³⁵Cl in the s1/2–d3/2 shell model with a Gaussian force, spin 5/2

³⁵Cl is modelled as three protons and four neutrons outside an inert ²⁸Si core, in the finite basis of the orbits 1s1/2 and 0d3/2 at ε = 0 and 1.3 MeV. They interact only through the force v exp(−r₁₂²/(0.8 b)²), for oscillator orbitals of length b, with v = −40, −40, 0 and 0 MeV in triplet-even, singlet-even, triplet-odd and singlet-odd states. Bound E, the lowest of the 16 levels with spin I = 5/2.

After allowing for any numerical error, bounds are rounded outwards (lower ones down, upper ones up). Gaps come from the printed numbers.

Diagonal elements of the interaction V, in MeV:
s1/2–s1/2, J = 0, 1: −2.06, −2.06
s1/2–d3/2, J = 1, 2: −1.74, −1.04 (T = 0) and 0, −0.69 (T = 1)
d3/2–d3/2, J = 0…3: −1.56, −1.14, −0.41, −1.56
Between J = 0 pairs in s1/2, d3/2, V ≈ [−2.06, −0.62; −0.62, −1.56].

Average over all determinants of protons (s1/2)² (d3/2)¹, neutrons (s1/2)² (d3/2)². Pair counts times means of the unrounded V, isospin 0 then 1, are 3·(−2.058) + 3·(−2.058) for s1/2–s1/2, 3·(−1.302) + 9·(−0.434) for s1/2–d3/2 and 1.25·(−1.435) + 1.75·(−0.605) for d3/2–d3/2. With Σε = 3.9, this centroid, taken without regard to spin, is −19.11.

H is the sum over 21 pairs of V + (ε₁ + ε₂)/6, whose lowest eigenvalues, with their (J, T), are at least −2.366 (0, 1), −2.172 (1, 0), −1.857 (1, 0) and −1.129 (3, 0). So E ≥ 21·(−2.366) ≥ −49.69. By Sasaki's bound one pair state holds at most (7 − 1)/2 = 3 pairs, so filling the multiplets gives E ≥ 9·(−2.366) + 9·(−2.172) + 3·(−1.857) ≥ −46.42.

Minimizing ⟨H⟩ over two-body density matrices that obey necessary conditions gives a lower bound. Coupled to good angular momentum, the matrix has 15 entries, with ⟨I²⟩ = 35/4 (which fixes the spin only on average) and ⟨T²⟩ ≥ 3/4. D, Q and G require ⟨O†O⟩ ≥ 0 for O = aa, a†a† and a†a, and T1 and T2 require ⟨O†O + OO†⟩ ≥ 0 for a†a†a† and a†a†a, in blocks labelled by the rank and isospin of O. Where a row's optimum clearly violates a block not yet imposed, one is named.
conditions | blocks, largest size | E ≥ | gap | violated eigenvalue | time
D | 6, 3 | −42.12 | 923% | G(1, 0): −4.6 | 10 ms
DQ | 12, 3 | −24.48 | 209% | G(1, 0): −0.62 | 10 ms
DG | 14, 4 | −21.14 | 74% | Q(1, 1): −0.012 | 20 ms
DQG | 20, 4 | −21.09 | 72% | T2(3/2, 1/2): −0.16 | 30 ms
+T1 | 27, 5 | −20.66 | 55% | T2(1/2, 3/2): −0.020 | 30 ms
+T2 | 36, 17 | −20.53 | 49% | – | 50 ms
From above, diagonalization (27 states, 7 ms) gives −19.31. So −20.53 ≤ E ≤ −19.31 MeV, with the lower bound from the +T2 row, whose own certificate isn't printed. Gaps to that upper bound are shares of 2.47 MeV, the depth of V's lowest eigenvalue.

In the trial state, the DQG certificate's squares make up its gap of 1.78 MeV (G 94%, D 4%, Q 2%). Of its 8 G blocks, these matter most. Listed, from unrounded values, are the lowest eigenvalue at the DQ optimum, the MeV lost if the block is dropped, its squares' value in the trial state, and the main transitions in its leading square.
block | eigenvalue | loss | value | transitions
(1, 1) | −0.36 | 0.31 | 1.25 | 43% d3/2→s1/2, 42% d3/2→d3/2, 14% s1/2→s1/2
(1, 0) | −0.62 | 0.23 | 0.13 | 62% s1/2→s1/2, 37% d3/2→s1/2
(2, 0) | −0.45 | 0.12 | 0.22 | 94% d3/2→s1/2, 6% s1/2→d3/2
(0, 1) | −0.19 | 0.0056 | 0.06 | 100% s1/2→s1/2

The orbits' occupations (uncertified), and the number of pairs in the fullest J = 0 isotriplet:
optimum | s1/2 | d3/2 | pairs
DQ | 3.00 | 4.00 | 5.34
DQG | 3.86 | 3.14 | 2.97
+T1 | 3.91 | 3.09 | 2.98
+T2 | 3.95 | 3.05 | 2.96
diagonalization | 3.88 | 3.12 | 2.84

With ⟨H⟩ ≤ −19.31 added, the last rung proves that the lowest state has, on average, 3.31 to 4.00 nucleons in s1/2 and 2.99 to 3.69 in d3/2.